Ground-state bootstrap of coupled anharmonic modes

On the whole of ℝ², with ħ = 1, H = ½(p_x² + p_y²) + V and
  V = 0.5x² + 0.25x⁴ + y⁴ + 0.5x²y − 0.5xy + 0.5y³.
Bound the ground energy E₀ on both sides.

Bounds, including derived ones, are rounded outwards (lower ones down, upper ones up). Widths, growth factors and percentages come from the printed numbers, and keep two significant digits.

The partial derivatives of V are
  V_x = x³ + xy + x − 0.5y
  V_y = 4y³ + 0.5x² + 1.5y² − 0.5x
Stationarity, ⟨[H, O]⟩ = 0, gives
  O = xp_x: ⟨p_x²⟩ = ⟨x⁴⟩ + ⟨x²y⟩ + ⟨x²⟩ − 0.5⟨xy⟩
  O = yp_y: ⟨p_y²⟩ = 4⟨y⁴⟩ + 0.5⟨x²y⟩ + 1.5⟨y³⟩ − 0.5⟨xy⟩
  O = p_x: ⟨x³⟩ + ⟨xy⟩ + ⟨x⟩ − 0.5⟨y⟩ = 0
  O = p_y: 4⟨y³⟩ + 0.5⟨x²⟩ + 1.5⟨y²⟩ − 0.5⟨x⟩ = 0
So E₀ = ⟨ε⟩, with ε = 0.75x⁴ + 3y⁴ + 1.25x²y + 1.25y³ + x² − xy.

Every state has ⟨O†O⟩ ≥ 0, and the ground state also has ⟨O†[H, O]⟩ ≥ 0, as O cannot lower its energy. For O = ∂_x + W, with a polynomial W, these are ⟨P⟩ ≥ 0 and ⟨N⟩ ≥ 0, where
  P = xV_x + W² − W_x, N = ½V_xx − 2WV_x + 0.5|∇W|², and likewise in the other variables.

From below:
  O = ∂_x + 0.06 + 1.1x − 0.27y + 0.01x² + 0.01xy − 0.04y²: P₁ = 1.0001x⁴ + 0.0002x³y − 0.0007x²y² − 0.0008xy³ + 0.0016y⁴ + 0.022x³ + 1.0166x²y − 0.0934xy² + 0.0216y³ + 2.2112x² − 1.0928xy + 0.0681y² + 0.112x − 0.0424y − 1.0964
  O = ∂_y + 0.1 − 0.18x + 1.2y + 0.41x² − 0.2y²: P₂ = 0.1681x⁴ − 0.164x²y² + 4.04y⁴ − 0.1476x³ + 1.484x²y + 0.072xy² + 1.02y³ + 0.1144x² − 0.932xy + 1.4y² − 0.036x + 0.64y − 1.19
  ε − 0.5P₁ − 0.5P₂ = 0.1659x⁴ − 0.0001x³y + 0.08235x²y² + 0.0004xy³ + 0.9792y⁴ + 0.0628x³ − 0.0003x²y + 0.0107xy² + 0.7292y³ − 0.1628x² + 0.0124xy − 0.73405y² − 0.038x − 0.2988y + 1.1432
This equals 0.89 + vᵀGv, where the positive pivots of G's Gaussian elimination show that it is a sum of squares:
  v = (y², xy, x², y, x, 1), G = [0.9792, 0.0002, 0.03, 0.3646, 0.008, −0.44; 0.0002, 0.02235, −0.00005, −0.00265, 0.0082, 0.003; 0.03, −0.00005, 0.1659, −0.00835, 0.0314, −0.092; 0.3646, −0.00265, −0.00835, 0.14595, 0.0032, −0.1494; 0.008, 0.0082, 0.0314, 0.0032, 0.0212, −0.019; −0.44, 0.003, −0.092, −0.1494, −0.019, 0.2532], pivots ≈ 0.98, 0.022, 0.16, 0.0075, 0.0090, 0.011
Hence E₀ ≥ 0.89.

From above:
  O = ∂_x + 1.7x: N₃ = −3.4x⁴ − 3.4x²y − 1.9x² + 1.7xy + 0.5y + 1.945
  O = ∂_y + 2.8y: N₄ = −22.4y⁴ − 2.8x²y − 8.4y³ + 2.8xy + 6y² + 1.5y + 3.92
  −ε − 0.32N₃ − 0.17N₄ + 0.02V_x + 0.05V_y = 0.338x⁴ + 0.808y⁴ + 0.02x³ + 0.314x²y + 0.378y³ − 0.367x² − 0.945y² − 0.005x − 0.425y − 1.2888
This equals −1.77 + vᵀGv:
  v = (y², x², y, x, 1), G = [0.808, 0, 0.189, 0, −0.534; 0, 0.338, 0.157, 0.01, −0.188; 0.189, 0.157, 0.123, 0, −0.2125; 0, 0.01, 0, 0.009, −0.0025; −0.534, −0.188, −0.2125, −0.0025, 0.4812], pivots ≈ 0.81, 0.34, 0.0059, 0.0050, 0.022
Hence E₀ ≤ 1.77.

Give weight 1 to x and y and weight 2 to each momentum. Both conditions, for all O up to a total weight, and stationarity, for products of two such O, form a semidefinite program in the moments. Its least and greatest ⟨H⟩ bound E₀, and its duals are checked exactly. The width between the bounds is relative to the zero-point energy, E₀ − min V ≈ 1.28.

constraints | free moments | lower | upper | width | seconds
⟨V⟩ with position moments only | 14 | −0.0633 | none | — | 0.02
weight 2, without ⟨O†[H, O]⟩ ≥ 0 | 11 | 0.92 | none | — | 0.02
weight 2 (8 operators) | 17 | 0.92 | 1.72 | 0.63 | 0.04
weight 3 (16 operators) | 35 | 1.2100 | 1.250 | 0.031 | 0.09
weight 4 (30 operators) | 52 | 1.213682 | 1.21433 | 5.1×10⁻⁴ | 0.4
weight 5 (50 operators) | 85 | 1.21370150 | 1.2137026 | 8.6×10⁻⁷ | 2
weight 6 (80 operators) | 115 | 1.21370155 | 1.21370156 | 7.8×10⁻⁹ | 11

Trial states give E₀ ≤ 1.229 (Hartree product) and E₀ ≤ 1.21370156 (44 oscillator states a variable). The bootstrap's upper bound passes the first at weight 4.

With constraints left out at weight 4, each bound's distance from the opposite end of the best interval, [1.21370155, 1.21370156], grows by the factor in brackets:

restriction | lower | upper
no product of two momenta | 1.21355 (×7.7) | 1.21450 (×1.3)
no O above weight 2 mixes variables | 1.21348 (×11) | 1.2172 (×5.6)
⟨O†O⟩ only without momenta | 1.04 (×8900) | 1.299 (×140)
no O of weight 4 acts on x | 1.21321 (×25) | 1.2208 (×11)
no O of weight 4 acts on y | 1.2109 (×140) | 1.241 (×43)

The same constraints bound other means. The further columns are uncertified.

mean of | certified at weight 4 | a loose optimum at weight 2, without ⟨O†[H, O]⟩ ≥ 0 | Hartree product state
x | [−0.07579, −0.07535] | −0.084 | −0.056
y | [−0.20919, −0.20834] | −0.18 | −0.20
x² | [0.38679, 0.38729] | 0.48 | 0.37
y² | [0.3405, 0.3417] | 0.46 | 0.33
xy | [0.05692, 0.05739] | 0.11 | 0.012
x⁴ | [0.42022, 0.42081] | 0.24 | 0.39
p_x² | [0.67609, 0.67638] | 0.56 | 0.68

The covariance of x and y is in [0.04106, 0.04170], so they are correlated. The variance of x is at least 0.381, so the dipole sum rule makes its polarizability at least 4 × 0.381² ≥ 0.580. A Gaussian with variances 0.36 and 0.28, centred at (−0.05, −0.2), gives E₀ ≤ 1.2483, above the best upper bound by 2.7% of the zero-point energy.